Ground-state conditions that use the Hamiltonian: 6 electrons in 6 orbitals of borinic acid with its H3–B–O–H5 dihedral at 30°

Borinic acid (BH₃O, SMILES BO), turned about its B–O bond so that the dihedral H3–B–O–H5 is 30° (from 180°). Bond lengths in Å: B–O 1.33; B–H4 1.18. We keep 6 electrons in 6 atom-centred combinations of RHF/def2-SVP orbitals, and freeze the other 10. They are 1 = sp(B→O), 2 = sp(O→B), 3 = sp(B→H4), 4 = s(H4), 5 = p(O), 6 = p(B).

H = Σ h_pq E_pq + ½ Σ (pq|rs)(E_pq E_rs − δ_qr E_ps), where E_pq = a_p†a_q + b_p†b_q, and a and b annihilate up and down electrons. Our bounds are for this finite model, defined by these rounded integrals, with h_pq = h_qp, (pq|rs) = (qp|rs) = (rs|pq) and all others zero. Repulsion integrals under 4 were replaced by their mean field. All energies are in millihartree.
h11 = −2383, h22 = −3710, h33 = −2230, h44 = −1893, h55 = −3079, h66 = −2155, h12 = −611, h13 = −127, h14 = −46, h15 = −7, h16 = −5, h23 = 57, h24 = −52, h25 = −10, h26 = 7, h34 = −366, h35 = −49, h36 = −7, h45 = 6, h46 = −17, h56 = −84
(11|11) = 576, (11|22) = 529, (11|33) = 503, (11|44) = 334, (11|55) = 423, (11|66) = 474, (22|22) = 1094, (22|33) = 383, (22|44) = 265, (22|55) = 796, (22|66) = 393, (33|33) = 649, (33|44) = 468, (33|55) = 320, (33|66) = 494, (44|44) = 822, (44|55) = 233, (44|66) = 341, (55|55) = 791, (55|66) = 338, (66|66) = 489
(12|12) = 20, (13|13) = 50, (14|14) = 8, (15|15) = 11, (16|16) = 52, (23|23) = 5, (25|25) = 95, (34|34) = 13, (36|36) = 61, (46|46) = 4, (56|56) = 6
(11|12) = 43, (11|13) = 15, (11|14) = 15, (11|23) = −5, (11|34) = −14, (11|56) = 6, (22|12) = 19, (22|13) = 23, (22|14) = 17, (22|23) = −43, (22|34) = −17, (22|45) = 7, (22|46) = 5, (22|56) = −9, (33|12) = 12, (33|13) = 13, (33|14) = −4, (33|15) = 4, (33|23) = 12, (33|34) = 11, (33|35) = −8, (33|56) = −6, (44|13) = 12, (44|14) = −37, (44|15) = 5, (44|23) = 8, (44|25) = 4, (44|34) = 14, (44|35) = −7, (44|45) = 6, (44|56) = −5, (55|12) = 4, (55|13) = 18, (55|14) = 15, (55|23) = −30, (55|25) = 4, (55|34) = −13, (55|45) = 8, (55|46) = 4, (55|56) = −13, (66|12) = 16, (66|13) = 6, (66|14) = 7, (66|16) = −4, (66|34) = −6
(12|13) = 6, (12|56) = 6, (13|14) = −4, (13|15) = 7, (13|23) = −5, (13|25) = 9, (15|16) = 14, (15|25) = 11, (15|36) = 6, (16|25) = 19, (16|36) = 28, (25|35) = −4, (25|36) = 6, (35|36) = −4

We want to raise a lower bound on the energy E of the lowest singlet by using that it is an eigenstate, and not just any state. The variational 2-RDM (two-electron reduced density matrix) lower bound, or bootstrap, is a semidefinite program. Its unknowns are the one- and two-body moments (expectation values), and it minimizes ⟨H⟩ under conditions that the true state meets. The moments that it finds, the minimizer, need not be those of any state. They can be taken real, and averaged over spin rotations. They obey the sum rules ⟨N⟩ = 6, ⟨E_pq N⟩ = 6⟨E_pq⟩ and ⟨S²⟩ = 0, with ⟨b_p†a_q S₊⟩ = 0 since S₊ = Σ a_p†b_p annihilates a singlet. The usual conditions are ⟨O†O⟩ ≥ 0 for every O that removes two electrons (the P condition), adds two (Q) or moves one (G), and each splits into a singlet and a triplet block by the spin of O. We first tried the removal, attachment and spin-flip conditions below on top of P, Q and G, with thresholds just under the exact ones, but together they closed under 1% of the gap. So, to give them more to do, we start with P alone. At each step we try further conditions, going on to larger ones, up to a limit, if none gains much. We shortlist them by their results, and from that list keep the cheapest that gains at least three quarters as much as the best.

For orbital 1, say, α1 = a1†a1, β1 = b1†b1, α1′ = 1 − α1, n1 = E11, m1 = 2 − n1, q1 = n1 − 1, S1 is its spin, and z1, s1 and d1 project on zero, single and double occupation. A configuration lists the number of electrons in each orbital. The upper bound comes from a trial state, here the lowest singlet eigenvector, at −11569.962. Its main configurations, with their weights rounded down, are 021120 21.0%, 111120 21.0%, 110220 8.1%, 020220 7.9%, 022020 7.3%, 021111 7.2%. Numbers are computed in floating point unless they are called proved. Proved bounds are rounded outwards. Unproved energies and gains can be off by 1 in their last digit, as we round them so that they add up. Working uses the printed numbers, an expectation value given without working uses the unrounded moments, and a 0 may be a small number rounded.

If O takes the state into sectors whose energies are all at least E + Δ, then ⟨O†[H, O]⟩ ≥ Δ⟨O†O⟩. With O a combination of single annihilators (removal) or creators (attachment), this is a matrix condition on the two-body moments, as in the extended Koopmans theorem. For spin flips, O is a combination of the a_p†b_q, and we add the same inequality for O†, which cancels the three-body terms.

We need proved thresholds Δ. The trial state proves E ≤ −11569.961, and P, Q and G prove these bounds on the neighbouring sectors, all rounded outwards.
Removing an electron gives a doublet, at least −11078.068. So removal energies are at least −11078.068 − (−11569.961) ≥ 491.
Adding an electron gives a doublet, at least −11379.643. So attachment energies are at least −11379.643 − (−11569.961) ≥ 190.
Flipping a spin gives a triplet, at least −11284.898. So spin-flip energies are at least −11284.898 − (−11569.961) ≥ 285.

Step 1. P alone gives −14427.777, which leaves a gap of 2857.815. We show a few of the moments, rounded, in units of 10⁻³. We mostly pick ones that differ a lot from the trial state's, or that a test below depends on.
moment | meaning | trial state | minimizer
m5 | holes in p(O) | 224 | 1998
s2 | sp(O→B) singly occupied | 442 | 2728
z5 | p(O) empty | 4 | 998
q2q4 | excess electrons in sp(O→B) times excess electrons in s(H4) | 9 | 5197
S1·S2 | spin correlation of sp(B→O) and sp(O→B) | −331 | 0
S2·S4 | spin correlation of sp(O→B) and s(H4) | 3 | −1335
E43 | an electron from sp(B→H4) to s(H4) | 980 | 1421
Against the trial state, the minimizer changes the terms of H that move no electrons by −2517.83. Among the others, it saves most on moving an electron from sp(B→H4) to s(H4) (−475.43).

The largest Δ at which each condition holds in the trial state is 508 for removal, 203 for attachment and 319 for spin flips, and in the minimizer 857, −210 and −3. That leaves out the eigenvectors of the right-hand side's matrix with eigenvalues under 0.0001.

At each step we search separately for broken removal, attachment and spin-flip inequalities, and reserve up to two numbered tests for them in this step, and up to one in each later step, even if other kinds of test promise more. To find the other numbered tests, we scan thousands of simple inequalities at the minimizer, and pick a few that it breaks, favouring short ones with a large estimated gain. For contrast, we sometimes add one that it meets.

(1) This tests the energy of adding an electron to p(O), with O = a5†. We write out the commutator's largest terms, with the moments as plain numbers, and add the others last.
⟨O†[H, O]⟩ = ⟨374.25 q2m5 − 791 z5 − 284.5 m5 + 208.75 q1m5 + 116.5 q4m5 − 13 E43m5 + 160 q3m5 + …⟩ = 374.25(3.4815) − 791(0.9977) − 284.5(1.9976) + 208.75(−1.4852) + 116.5(1.9249) − 13(2.841) + 160(0.0746) + (−2.3) ≈ −167.63
⟨O†O⟩ = ⟨½ m5⟩ = 0.9988
With Δ = 190, ⟨O†[H, O]⟩ − Δ⟨O†O⟩ = −167.63 − 190(0.9988) ≈ −357.4, which is impossible. The trial state gives 7.41.

(2) This tests the energy of flipping a spin in sp(B→O) and sp(O→B), with O = a1†b1 + a2†b2.
⟨[O†, [H, O]]⟩ = ⟨(44/3) E21m5 − (88/3) E25E51 + (40/3) S2·S3 − 43 E32m2 + (16/3) E43 + (400/3) S1·S3 + (20/3) E21 + …⟩ = (44/3)(1.6639) − (88/3)(0.8319) + (40/3)(−0.7115) − 43(−0.2192) + (16/3)(1.4209) + (400/3)(−0.0566) + (20/3)(0.8319) + 6.79 ≈ 12.31
⟨O†O + OO†⟩ = ⟨s1 + s2 + (8/3) S1·S2⟩ = 2.9852
With Δ = 285, ⟨[O†, [H, O]]⟩ − Δ⟨O†O + OO†⟩ = 12.31 − 285(2.9852) ≈ −838.47, which is impossible. The trial state gives 2.45.

(3) An orbital that is empty or doubly occupied acts as a spin ½ (Anderson's pseudospin), which adding a pair flips. W = ¼[(n2 − 1)(n4 − 1) + (E24² + E42²)] is a product of the pseudospins of sp(O→B) and s(H4). It is ¼ or −¾ if neither is singly occupied, and otherwise 0. So W ≤ ¼(1 − s2).
⟨¼(1 − s2) − W⟩ = ⟨¼ − ¼ s2 − ¼ q2q4 − ½ E42²⟩ = 250 − ¼(2728) − ¼(5197) − ½(5) ≈ −1734, which is impossible. The trial state gives 139.

We can ask that a few orbitals have a positive reduced density matrix, with only the electron numbers and spins that the other orbitals can complete. Its higher moments are new unknowns, shared with any other condition on those orbitals.
A condition's cost is its number of Lagrange multipliers: one for an equation or inequality, and r(r + 1)/2 for each spin block with r rows, which makes 2034 for P, Q and G. Its least eigenvalue is that of its matrix at the current minimizer, in the moments' units, with a row for each distinct product of operators. Its gain is the rise in the bound when we add it and solve again. A density matrix has a row for each allowed state. Higher moments are chosen to make the least eigenvalue as large as possible, even where kept conditions share them.
To search for good orbitals for a type of condition, we estimate the gains of many choices, solve with up to three of the most promising, and list the best. Other candidates may just take the orbitals of a numbered test. In all we solve with 17 conditions, and list 12. From a long list like this one we also drop some at random, but never the best of all.
condition | cost | least eigenvalue | gain
(3) alone | 1 | – | 941.409
(2) alone | 1 | – | 680.261
(1) alone | 1 | – | 278.710
density matrix of {2,4} | 15 | −873 | 1299.253
removal energies ≥ 491 | 21 | – | 0.000
attachment energies ≥ 190 | 21 | – | 435.454
density matrix of {2,4,5} | 105 | −218 | 1946.657
triplet Q | 120 | −500 | 1675.489
singlet Q | 231 | −1997 | 2483.028
triplet G | 666 | −2997 | 2713.249
spin-flip energies ≥ 285 | 666 | – | 1403.727
singlet G | 666 | −5995 | 2844.475
We keep singlet Q, and the gap falls to 374.787.

Step 2.
moment | meaning | trial state | minimizer
n6 | electrons in p(B) | 215 | 686
q2m5 | excess electrons in sp(O→B) times holes in p(O) | 130 | 1650
q2n6 | excess electrons in sp(O→B) times electrons in p(B) | 124 | 1037
S2·S5 | spin correlation of sp(O→B) and p(O) | 4 | −244
E61E25 | electrons from sp(B→O) to p(B) and from p(O) to sp(O→B) | −284 | −829

(4) This tests the energy of removing an electron from p(B), with O = b6.
⟨O†[H, O]⟩ = ⟨−196.5 q2n6 − 231.75 q3n6 − 224 q1n6 − 169.5 q4n6 + 167.5 m5n6 − 79.25 n6 + 55.5 E65 + …⟩ = −196.5(1.0369) − 231.75(−0.5532) − 224(−0.3607) − 169.5(−0.4384) + 167.5(0.3766) − 79.25(0.6862) + 55.5(0.4687) + (−2.77) ≈ 111.5
⟨O†O⟩ = ⟨½ n6⟩ = 0.3431
With Δ = 491, ⟨O†[H, O]⟩ − Δ⟨O†O⟩ = 111.5 − 491(0.3431) ≈ −56.96, which is impossible. The trial state gives 3.54.

(5) Let T = S3 + S4 + S6, the spin of sp(B→H4), s(H4) and p(B), and X = s3 + s4 + s6 − 2. If all are singly occupied, X = 1 and a spin is left over, so T² ≥ ¾. Otherwise X ≤ 0. So T² ≥ ¾X.
⟨T² − ¾X⟩ = ⟨3/2 + 2 S3·S4 + 2 S3·S6 + 2 S4·S6⟩ = 1500 + 2(−476) + 2(−71) + 2(−167) = 72, so it holds. The trial state gives 639.

Erdahl's T2 condition is ⟨O†O + OO†⟩ ≥ 0 for any sum O of products of a creator followed by two annihilators. The three-body terms cancel. Braces limit O to some orbitals. The stability condition is ⟨[O†, [H, O]]⟩ ≥ 0 for every combination O of the E_pq, which keeps N and S and so can't lower the energy.
We solve with 15 conditions, and list 11.
condition | cost | least eigenvalue | gain
(4) alone | 1 | – | 43.438
attachment energies ≥ 190 | 21 | – | 0.000
removal energies ≥ 491 | 21 | – | 45.035
T2 on {3,5} | 39 | −233 | 5.169
density matrix of {3,4,6} | 105 | −30 | 142.062
density matrix of {1,2,5} | 105 | −34 | 324.050
triplet Q | 120 | −403 | 320.093
singlet G | 666 | −1101 | 367.368
spin-flip energies ≥ 285 | 666 | – | 225.466
stability condition | 666 | – | 0.000
triplet G | 666 | −226 | 309.426
The last addition has cut the gain of attachment energies ≥ 190 from 435.454 to 0.000. We keep the density matrix of {1,2,5}, and the gap falls to 50.737.

Step 3.
moment | meaning | trial state | minimizer
q1q3 | excess electrons in sp(B→O) times excess electrons in sp(B→H4) | 4 | −166
q2q3 | excess electrons in sp(O→B) times excess electrons in sp(B→H4) | −5 | −125
q4m5 | excess electrons in s(H4) times holes in p(O) | 14 | 285
S2·S4 | spin correlation of sp(O→B) and s(H4) | 3 | 84
E65 | an electron from p(O) to p(B) | 597 | 646

(6) An odd number of electrons in sp(B→O), sp(O→B) and sp(B→H4) leaves a net spin. With Y = q1 + q2 + q3 and T = S1 + S2 − S3, Y + 2Tz is odd, so its square is at least 1, and averaging over rotations gives 3Y² + 4T² ≥ 3.
⟨Y²⟩ = ⟨3 − s1 − s2 − s3 + 2 q1q2 + 2 q1q3 + 2 q2q3⟩ = 3000 − 454 − 454 − 636 + 2(−544) + 2(−166) + 2(−125) = −214
⟨T²⟩ = ⟨¾ s1 + ¾ s2 + ¾ s3 + 2 S1·S2 − 2 S1·S3 − 2 S2·S3⟩ = ¾(454) + ¾(454) + ¾(636) + 2(−340) − 2(−4) − 2(−68) = 622
⟨3Y² + 4T² − 3⟩ = 3(−214) + 4(622) − 3000 = −1154, which is impossible. The trial state gives 12.2.

(7) The spin of p(O) can't pair fully with s(H4) and p(B) at once. They have spin j ≤ 1, and its product with a spin ½ is at least −(j + 1)/2. So S5·(S4 + S6) ≥ −s5.
⟨s5 + S4·S5 + S5·S6⟩ = 288 + (−48) + (−212) = 28, so it holds. The trial state gives 62.

We solve with 13 conditions, and list 9.
condition | cost | least eigenvalue | gain
attachment energies ≥ 190 | 21 | – | 0.003
removal energies ≥ 491 | 21 | – | 0.036
T2 on {3,4} | 39 | −6.8 | 0.486
density matrix of {2,3,4} | 105 | −9.8 | 13.652
density matrix of {1,2,3} | 105 | −6.0 | 8.395
triplet Q | 120 | −158 | 29.411
singlet G | 666 | −333 | 44.980
spin-flip energies ≥ 285 | 666 | – | 4.309
triplet G | 666 | −89 | 34.452
We keep singlet G, and the gap falls to 5.757.

Step 4. The unit is now 10⁻⁴.
moment | meaning | trial state | minimizer
S1·S4 | spin correlation of sp(B→O) and s(H4) | −33 | −252
S2·S4 | spin correlation of sp(O→B) and s(H4) | 30 | 251
S3·S6 | spin correlation of sp(B→H4) and p(B) | 40 | 152
S5·S6 | spin correlation of p(O) and p(B) | −1541 | −1653
E65 | an electron from p(O) to p(B) | 5974 | 6053
Against the trial state, the minimizer changes the terms of H that move no electrons by −4.28. Among the others, it saves most on moving an electron from p(O) to p(B) (−1.92), then an electron from sp(O→B) to s(H4) (−0.59).

(8) The spin of p(O) can couple to p(B) only while that holds one electron, and S5·S6 is −¾ in a singlet and ¼ in a triplet. So S5·S6 ≥ −¾ s6.
⟨¾ s6 + S5·S6⟩ = ¾(2174) + (−1653) = −22.5, which is impossible. The trial state gives 10.7. Mixing in 22.5/33.2 ≈ 68% of the trial state would repair it, so alone it can close at most that much of the gap.

T1 is like T2, but for products of three annihilators.
(9) This tests the amplitude for moving two electrons from s(H4) and p(O) to sp(B→H4) and p(B) with the T1 operators u = a3a4b6 and v = a4b4a5, writing (u,v) for ⟨u†v + vu†⟩.
(u,u) = ⟨α3α4β6 + α3′α4′β6′⟩ = ⟨¼ − ¼ q3 − ¼ q4 + ¼ q3q4 + ¼ q3n6 + ¼ q4n6 + ⅓ S3·S4 − ⅓ S3·S6 − ⅓ S4·S6⟩ = 2500 − ¼(−222) − ¼(314) + ¼(−4051) + ¼(−115) + ¼(48) + ⅓(−4369) − ⅓(152) − ⅓(−127) ≈ −17.2, which is already impossible
(v,v) = ⟨α4β4α5 + α4′β4′α5′⟩ = ⟨½ + ½ q4 − ½ s4 − ½ q4m5⟩ = 5000 + ½(314) − ½(5858) − ½(130) = 2163
(u,v) = ⟨a3†b6†b4a5⟩ = ⟨⅙ E34E65 + ⅓ E64E35⟩ = ⅙(6021) + ⅓(−3475) ≈ −155
For O = 12u + v, (O,O) = 144(−17.2) + 2163 + 24(−155) ≈ −4034, which is impossible. The trial state gives 2338.

Three sets in braces give the orbitals for each of O's three factors.
We solve with 14 conditions, and list 11.
condition | cost | least eigenvalue | gain
(8) alone | 1 | – | 0.134
(9) with any coefficients | 3 | −28 | 0.631
density matrix of {3,4} | 15 | −4.4 | 0.212
density matrix of {5,6} | 15 | −4.1 | 0.177
attachment energies ≥ 190 | 21 | – | 0.000
removal energies ≥ 491 | 21 | – | 0.000
T1 on {4}{3,4}{5,6} | 24 | −51 | 0.940
T2 on {3,4} | 39 | −18 | 0.207
triplet Q | 120 | −7.9 | 0.316
triplet G | 666 | −113 | 3.129
spin-flip energies ≥ 285 | 666 | – | 0.000
We keep triplet G, and the gap falls to 2.628.

Step 5.
moment | meaning | trial state | minimizer
d6 | p(B) doubly occupied | 38 | 49
S1·S3 | spin correlation of sp(B→O) and sp(B→H4) | 29 | 68
S2·S4 | spin correlation of sp(O→B) and s(H4) | 30 | 70
S5·S6 | spin correlation of p(O) and p(B) | −1541 | −1575
E61E63 | electrons from sp(B→O) to p(B) and from sp(B→H4) to p(B) | −27 | −126

(10) This tests the amplitude for moving two electrons from sp(B→O) and sp(O→B) to p(O) and p(B) with the T2 operators u = b6†a5a6, v = b6†a1a2 and w = b5†a5a6.
(u,u) = ⟨α5α6β6′ + α5′α6′β6⟩ = ⟨½ n6 − d6 + ⅔ S5·S6⟩ = −3, which is already impossible
(v,v) = ⟨α1α2β6′ + α1′α2′β6⟩ = ⟨¼ + ¼ q1 + ¼ q2 + ¼ q1q2 − ¼ q1n6 − ¼ q2n6 + ⅓ S1·S2 + ⅓ S1·S6 + ⅓ S2·S6⟩ = 4
(w,w) = ⟨α5β5′α6 + α5′β5α6′⟩ = ⟨½ m5 − z5 + ⅔ S5·S6⟩ = 63
(u,v) = ⟨a5†a6†a2a1⟩ = ⟨⅙ E51E62 − ⅙ E61E52⟩ = 5
(u,w) = ⟨b6†b5α5′ − b6†b5α6⟩ = ⟨−½ E65n6 + ½ E65m5⟩ = 10
(v,w) = 0
For O = 4u − 2v − w, (O,O) = 16(−3) + 4(4) + 63 − 16(5) − 8(10) + 4(0) = −129, which is impossible. The trial state gives 67.

T2′ extends T2 by letting each of its two squares add its own single annihilators, on any of the same orbitals, to O.
We solve with 30 conditions, and list 12.
condition | cost | least eigenvalue | gain
(10) with any coefficients | 6 | −6.4 | 0.098
removal energies ≥ 491 | 21 | – | 0.000
attachment energies ≥ 190 | 21 | – | 0.000
T1 on {4}{3,4}{5,6} | 24 | −13 | 0.210
triplet Q | 120 | −4.7 | 0.291
T1 on {3,4,5,6} | 220 | −16 | 0.447
density matrices of {2,5,6}, {3,5,6} and {4,5,6} | 315 | −0.71 | 0.201
T2 on {3,5,6} | 423 | −7.5 | 0.069
spin-flip energies ≥ 285 | 666 | – | 0.000
density matrix of {1,3,4,6} | 860 | −0.62 | 1.285
T1 on {1,2,3,4,6} | 875 | −15 | 0.998
T2′ on {2,3,4,5,6}†{3,6}{4,5} | 1485 | −20 | 0.373
We keep the density matrix of {1,3,4,6}, and the gap falls to 1.343.

How much does the threshold matter? The least spin-flip energy, from the sectors' lowest eigenvalues, is 316.3. We impose the spin-flip condition with several thresholds, valid or not.
Δ | bound at the start | with our other additions
85 | −13190.628 | −11571.305
285 | −13024.050 | −11571.305
323 | −12962.527 | −11571.280
338 | −12919.303 | −11570.967
418 | −12351.491 | over 100 above the trial state
From Δ = 418 on, a result lies above the trial state's −11569.962. So a threshold that is only guessed can give a false bound.

Our five additions cost 2528. Leaving out each addition in turn would lose 0.723, 0.179, 4.110, 0.425 and 1.285. For comparison, P, Q and G leave 2.535 alone, or 0.022 with all of T2′.

For the conditions that we kept, the Lagrange multipliers write H as a constant plus terms with nonnegative expectation values (a sum-of-squares certificate, too long to print). Rounding them and the trial state, checking in exact arithmetic and rounding the result outwards proves −11571.305 ≤ E ≤ −11569.961.
Evaluating the certificate in the trial state shows where the remaining gap is, rounded so as to add up: 0.117 in P, 0.061 in singlet Q, 0.154 in the density matrix of {1,2,5}, 0.627 in singlet G, 0.205 in triplet G and 0.179 in the density matrix of {1,3,4,6}.